Two-sided bounds on the four lowest S levels of charges −2, −3, +6 with masses 4, 1, ∞

Particles 1, 2 and 3 have charges −2, −3, +6 and masses 4, 1, ∞, and move in continuous space. With ħ = 1,
H = p₁²/8 + p₂²/2 − 12/r₁ − 18/r₂ + 6/r₁₂,
where r₁ and r₂ are measured from particle 3.
The S sector has L = 0 and even parity. Its continuum starts at E∞ = −288, the 1s energy of the pair (1, 3). Enclose its lowest levels E₁ ≤ E₂ ≤ E₃ ≤ E₄, relative to the binding energies Bₖ = E∞ − Eₖ.

Bounds and the final ranges are rounded outwards (lower ends down, upper ends up). Gaps, shortfalls and percentages in the text come from the printed numbers, unless stated otherwise.

Dropping the repulsion. Removing the positive term 6/r₁₂ lowers every level and leaves the hydrogenic energies −288/n₁² − 162/n₂², of which those with both particles above 1s lie in the continuum. So E₁ ≥ −450.00 (1s1s), E₂ ≥ −328.50 (1s2s), E₃ ≥ −306.00 (1s3s), E₄ ≥ −298.13 (1s4s) and E₅ ≥ −294.48 (1s5s). Particle 1's orbital is named first. The radial functions begin 1s ∝ exp(−48r₁), 1s ∝ exp(−18r₂), 2s ∝ (1 − 9r₂) exp(−9r₂), 3s ∝ (1 − 12r₂ + 24r₂²) exp(−6r₂) and 4s ∝ (1 − 13.5r₂ + 40.5r₂² − 30.4r₂³) exp(−4.5r₂).

Bazley's projection. Part of the repulsion can be put back: summed over the lowest j of these states, Cauchy–Schwarz gives 1/r₁₂ ≥ Σ |m⟩(D⁻¹)ₘₙ⟨n| with Dₘₙ = ⟨m|r₁₂|n⟩. For 1s1s, 1s2s, 1s3s and 1s4s,
D ≈ [0.0904, −0.0297, −0.0128, −0.00775; −0.0297, 0.335, −0.102, −0.0434; −0.0128, −0.102, 0.751, −0.211; −0.00775, −0.0434, −0.211, 1.33],
6D⁻¹ ≈ [69.1, 6.99, 2.41, 1.01; 6.99, 19.6, 3.12, 1.18; 2.41, 3.12, 8.88, 1.52; 1.01, 1.18, 1.52, 4.80],
whose diagonal keeps 73%, 77%, 77% and 73% of their mean repulsions 94.1, 25.3, 11.5 and 6.55. Adding such a matrix, unrounded, to the j energies and diagonalizing gives the bounds below, for some of the j tried. States left out keep their energies, and are named in brackets where they set a bound.
j | up to | E₁ ≥ | E₂ ≥ | E₃ ≥ | E₄ ≥ | E₅ ≥
1 | 1s1s | −383.60 | −328.50 (1s2s) | −306.00 (1s3s) | −298.13 (1s4s) | −294.48 (1s5s)
2 | 1s2s | −382.12 | −309.56 | −306.00 (1s3s) | −298.13 (1s4s) | −294.48 (1s5s)
3 | 1s3s | −381.75 | −309.28 | −298.13 (1s4s) | −296.83 | −294.48 (1s5s)
4 | 1s4s | −381.61 | −309.17 | −297.03 | −294.48 (1s5s) | −292.50 (1s6s)
5 | 1s5s | −381.53 | −309.13 | −297.01 | −292.94 | −292.50 (1s6s)
6 | 1s6s | −381.49 | −309.10 | −297.00 | −292.94 | −291.31 (1s7s)
7 | 1s7s | −381.46 | −309.09 | −296.99 | −292.93 | −291.10
16 | 1s16s | −381.40 | −309.05 | −296.97 | −292.93 | −291.10

Temple and Lehmann. Take the bound on E₅ as ρ = −291.1. No level lies between E₄ and ρ, so (H − E₄)(H + 291.1) ≥ 0. Any ψ with ⟨H⟩ < −291.1 and variance σ² then gives E₄ ≥ ⟨H⟩ − σ²/(−291.1 − ⟨H⟩). Temple's bound uses the fourth Rayleigh–Ritz function, and Lehmann's the function that maximizes the right-hand side, among
ψ = P(Ω) exp(−48r₁ − 3r₂) + P(Ω − 2) exp(−48r₁ − 12r₂) + P(Ω − 1) exp(−55r₁ − 55r₂),
where each P(n) is any polynomial of degree n in r₁, r₂, r₁₂ (absent for n < 0). For φ = exp(−48r₁ − 3r₂), with θᵢ the angle at particle i,
Hφ/φ ≈ −292.5 − 15/r₂ + 6/r₁₂,
[H, r₁₂]φ/φ ≈ −1.25/r₁₂ + 12 cos θ₁ + 3 cos θ₂,
so a factor 1 + 4.8r₁₂ cancels φ's pole at r₁₂ = 0. The table gives the Ritz upper bound, that function's variance, the two lower bounds, and the gap from Lehmann to Ritz.
Ω | terms | Ritz | σ² | Temple | Lehmann | gap/B₄ | seconds
1 | 5 | 65.6 | 296000 | – | – | – | 0.01
2 | 15 | −289.0 | 5160 | – | – | – | 0.01
3 | 34 | −292.60 | 5.90 | −296.6 | −293.23 | 0.14 | 0.03
4 | 65 | −292.602 | 0.651 | −293.04 | −292.688 | 0.019 | 0.09
5 | 111 | −292.6030 | 0.0454 | −292.634 | −292.6115 | 0.0018 | 0.4
6 | 175 | −292.6030 | 0.00409 | −292.6058 | −292.6041 | 2.4e-4 | 1
7 | 260 | −292.603019 | 7.78e-4 | −292.60354 | −292.60331 | 6.3e-5 | 3
Up to Ω = 2 the Ritz value exceeds −291.1, so no lower bound is given. Interval arithmetic certifies −292.60331 ≤ E₄ ≤ −292.603019, and the upper bound gives the scale B₄ ≈ 4.603.

A certificate of 11 terms:
ψ = (1 − 6.04r₂ + 10.9r₂² − 5.46r₂³) exp(−48r₁ − 3r₂) + (−0.693 − 4.25r₂ + 0.436r₁₂) exp(−48r₁ − 12r₂) + (−1.18r₂ + 0.708r₁₂ + 9.96r₁² + 49.1r₂r₁₂) exp(−55r₁ − 55r₂)
has ⟨H⟩ ≈ −292.68 and σ² ≈ 1.59. Subtracting 1.59/1.58 gives E₄ ≥ −293.7, which is 0.24 B₄ short of the upper bound. Refitting without each term in turn, with unrounded coefficients, multiplies the shortfall by 1.9, 2.5, 3.0, 3.6, 1.4, 1.6, 1.2, 1.1, 1.1, 1.1, 1.2. With so few terms the bound is still weaker than Bazley's −292.93.

Uncertified moments of three trial functions for E₄, where a cusp is the mean logarithmic slope of ψ at contact:
function | Ritz, Ω = 3 | Lehmann, Ω = 3 | Ritz, Ω = 7
⟨r₁⟩ | 0.03127 | 0.03125 | 0.03126
⟨r₂⟩ | 1.975 | 2.067 | 1.955
⟨r₁₂⟩ | 1.975 | 2.067 | 1.956
⟨1/r₁₂⟩ | 0.7412 | 0.6141 | 0.7484
cusp in r₁ (Kato's value: −48) | −47.99 | −48.00 | −48.00
cusp in r₂ (Kato's value: −18) | −16.72 | −17.66 | −18.00
cusp in r₁₂ (Kato's value: 4.8) | 4.54 | 4.53 | 4.77

Level 3. The lower bound on E₄, rounded down, now serves as ρ = −292.61, with
ψ = P(Ω) exp(−48r₁ − 3.1r₂) + P(Ω − 1) exp(−55r₁ − 55r₂). Its first term has Hφ/φ ≈ −292.805 − 14.9/r₂ + 6/r₁₂.
Ω | terms | Ritz | σ² | Temple | Lehmann | gap/B₃ | seconds
1 | 5 | −14.9 | 36200 | – | – | – | 0.01
2 | 14 | −295.46 | 166.6 | −354 | −297.8 | 0.28 | 0.02
3 | 30 | −296.09 | 111.4 | −329 | −296.65 | 0.068 | 0.04
4 | 55 | −296.228 | 29.1 | −304.3 | −296.290 | 0.0075 | 0.1
5 | 91 | −296.244 | 6.02 | −298.0 | −296.263 | 0.0023 | 0.3
6 | 140 | −296.245 | 1.31 | −296.61 | −296.257 | 0.0015 | 0.9
7 | 204 | −296.2460 | 0.268 | −296.320 | −296.2505 | 5.5e-4 | 2
8 | 285 | −296.24604 | 0.0545 | −296.262 | −296.2472 | 1.4e-4 | 4
Up to Ω = 1 the Ritz value exceeds −292.61, so no lower bound is given. So −296.2472 ≤ E₃ ≤ −296.24604, and the upper bound gives the scale B₃ ≈ 8.246.

A certificate of 10 terms:
ψ = (1 − 18r₂ + 75r₂² − 72r₂³ − 0.049r₁₂³) exp(−48r₁ − 3.1r₂) + (−0.97 − 28r₂ − 7.3r₁ − 890r₂² − 330r₁r₂) exp(−55r₁ − 55r₂)
has ⟨H⟩ ≈ −294.285 and σ² ≈ 3.975. Subtracting 3.975/1.675 gives E₃ ≥ −296.66, which is 0.050 B₃ short of the upper bound. Refitted without each term in turn, the shortfall grows by factors of 1.1, 1.4, 2.4, 5.2, 1.0, 1.4, 1.2, 1.0, 1.2, 1.0.

Where the slack in E₃ is. By quadrature, each range of the larger distance holds these shares of the Ritz function's probability and variance:
max(r₁, r₂) | probability at Ω = 5 | σ² at Ω = 2 | σ² at Ω = 5
below 0.01 | < 0.1% | 18.6% | 40.4%
0.01 to 0.1 | 1.2% | 78.4% | 52.1%
0.1 to 1 | 36.6% | 2.6% | 6.0%
1 to 3 | 62.2% | 0.4% | 1.2%
above 3 | < 0.1% | < 0.1% | 0.3%

Level 2. The lower bound on E₃, rounded down, now serves as ρ = −296.3, with
ψ = P(Ω) exp(−48r₁ − 10r₂) + P(Ω − 1) exp(−55r₁ − 55r₂). Its first term has Hφ/φ ≈ −338 − 8/r₂ + 6/r₁₂.
Ω | terms | Ritz | σ² | Temple | Lehmann | gap/B₂ | seconds
1 | 5 | −295 | 7910 | – | – | – | 0.01
2 | 14 | −305.64 | 1150 | −429 | −314.4 | 0.46 | 0.02
3 | 30 | −306.70 | 214 | −328 | −307.29 | 0.031 | 0.03
4 | 55 | −306.831 | 26.4 | −309.4 | −306.891 | 0.0032 | 0.1
5 | 91 | −306.8438 | 2.68 | −307.10 | −306.8499 | 3.2e-4 | 0.3
6 | 140 | −306.84486 | 0.247 | −306.869 | −306.84585 | 5.3e-5 | 0.9
7 | 204 | −306.84493 | 0.0211 | −306.8470 | −306.84523 | 1.6e-5 | 2
8 | 285 | −306.844938 | 0.00374 | −306.84530 | −306.84507 | 7.0e-6 | 4
Up to Ω = 1 the Ritz value exceeds −296.3, so no lower bound is given. At Ω = 2, by the unrounded values, Lehmann gives up about 0.43 in ⟨H⟩ to cut σ² from 1150 to 81.5. So −306.84507 ≤ E₂ ≤ −306.844938, and the upper bound gives the scale B₂ ≈ 18.84.

A certificate of 9 terms:
ψ = (1 − 6.3r₂ + 2.2r₁₂ − 5.2r₁₂² − 81r₂³) exp(−48r₁ − 10r₂) + (−2.8r₂ + 1.9r₁₂ + 30r₁² + 96r₂r₁₂) exp(−55r₁ − 55r₂)
has ⟨H⟩ ≈ −306.44 and σ² ≈ 27.1. Subtracting 27.1/10.14 gives E₂ ≥ −309.2, which is 0.13 B₂ short of the upper bound. Refitted without each term in turn, the shortfall grows by factors of 10, 6.3, 2.6, 1.8, 27, 1.3, 1.3, 1.2, 1.3. With so few terms the bound is still weaker than Bazley's −309.05.

What mattered for E₂. With the space at Ω = 5 restricted in one way at a time, the unrounded bounds lie this far from the unrounded Ritz value at Ω = 8, in units of B₂:
restriction | terms | Ritz above | Lehmann below
full space | 91 | 5.6e-5 | 2.6e-4
without exp(−55r₁ − 55r₂) | 56 | 2.1e-4 | 0.0085
no r₁₂ in P | 36 | 0.0042 | 0.21
even powers of r₁₂ in P | 56 | 4.4e-4 | 0.17
P linear in r₁₂ | 61 | 9.4e-5 | 0.020
P quadratic in r₁₂ | 77 | 5.7e-5 | 9.4e-4
exact cusps for each exponential | 59 | 1.7e-4 | 0.0012

Level 1. The lower bound on E₂, rounded down, now serves as ρ = −306.9, with
ψ = P(Ω) exp(−48r₁ − 19r₂) + P(Ω − 1) exp(−81r₁ − 81r₂). Its first term has Hφ/φ ≈ −468.5 + 1/r₂ + 6/r₁₂.
Ω | terms | Ritz | σ² | Temple | Lehmann | gap/B₁ | seconds
0 | 1 | −351.2 | 9400 | −564 | −564 | 2.7 | 0.01
1 | 5 | −366.0 | 1980 | −400 | −373.1 | 0.090 | 0.01
2 | 14 | −367.23 | 229 | −371.1 | −367.75 | 0.0066 | 0.01
3 | 30 | −367.293 | 22.0 | −367.66 | −367.374 | 0.0010 | 0.04
4 | 55 | −367.297 | 1.91 | −367.329 | −367.309 | 1.5e-4 | 0.1
6 | 140 | −367.29748 | 0.0351 | −367.29807 | −367.29772 | 3.0e-6 | 0.8
8 | 285 | −367.297483 | 0.00250 | −367.297525 | −367.297505 | 2.8e-7 | 3
At Ω = 2, by the unrounded values, Lehmann gives up about 0.086 in ⟨H⟩ to cut σ² from 229 to 35.5. So −367.297505 ≤ E₁ ≤ −367.297483, and the upper bound gives the scale B₁ ≈ 79.30.

A certificate of 8 terms:
ψ = (1 + 0.61r₂ + 4.5r₁₂ + 38r₂² + 23r₁² − 13r₁₂² − 260r₁r₂² + 240r₁r₂r₁₂) exp(−48r₁ − 19r₂)
has ⟨H⟩ ≈ −367.053 and σ² ≈ 61.0. Subtracting 61.0/60.153 gives E₁ ≥ −368.07, which is 0.0097 B₁ short of the upper bound. Refitted without each term in turn, the shortfall grows by factors of 220, 1.5, 31, 8.0, 1.5, 2.9, 1.8, 1.7.

Lehmann's bound on E₁ at Ω = 4, with other proved values of ρ, each rounded down, and its shortfall from the upper bound −367.297483:
level that ρ bounds, and how | ρ | E₁ ≥ | shortfall/B₁
E₂, no repulsion | −328.5 | −367.315 | 2.2e-4
E₂, Bazley, j = 16 | −309.1 | −367.309 | 1.5e-4
E₂, as above | −306.9 | −367.309 | 1.5e-4

Bazley's slack. At j = 16, with an eigenvector of about 0.995 1s1s − 0.098 1s2s − 0.028 1s3s − 0.013 1s4s + …, the bound E₁ ≥ −381.40 falls short of the best upper bound by 0.18 B₁. By the unrounded bounds, adding the single state 2s2s recovers 0.019% of the shortfall, 2p2p 0.57%, 2s3s 0.0023%, 2p3p 0.065%, 3s2s 0.0028% and 3p2p 0.082%. These gains needn't add, and these states together recover 0.94%.

What follows. Far out, particle 2 feels −12/r, so B = 72/ν² defines an effective quantum number ν. The last 3 columns show how far each lower bound falls short of the best upper one, divided by that level's scale.
k | Bₖ | ν | no repulsion | Bazley | Lehmann
1 | 79.297483 to 79.297505 | 0.952 to 0.953 | 1.0 | 0.18 | 2.8e-7
2 | 18.844938 to 18.845070 | 1.954 to 1.955 | 1.1 | 0.12 | 7.0e-6
3 | 8.24604 to 8.24720 | 2.954 to 2.955 | 1.2 | 0.088 | 1.4e-4
4 | 4.603019 to 4.603310 | 3.954 to 3.955 | 1.2 | 0.071 | 6.3e-5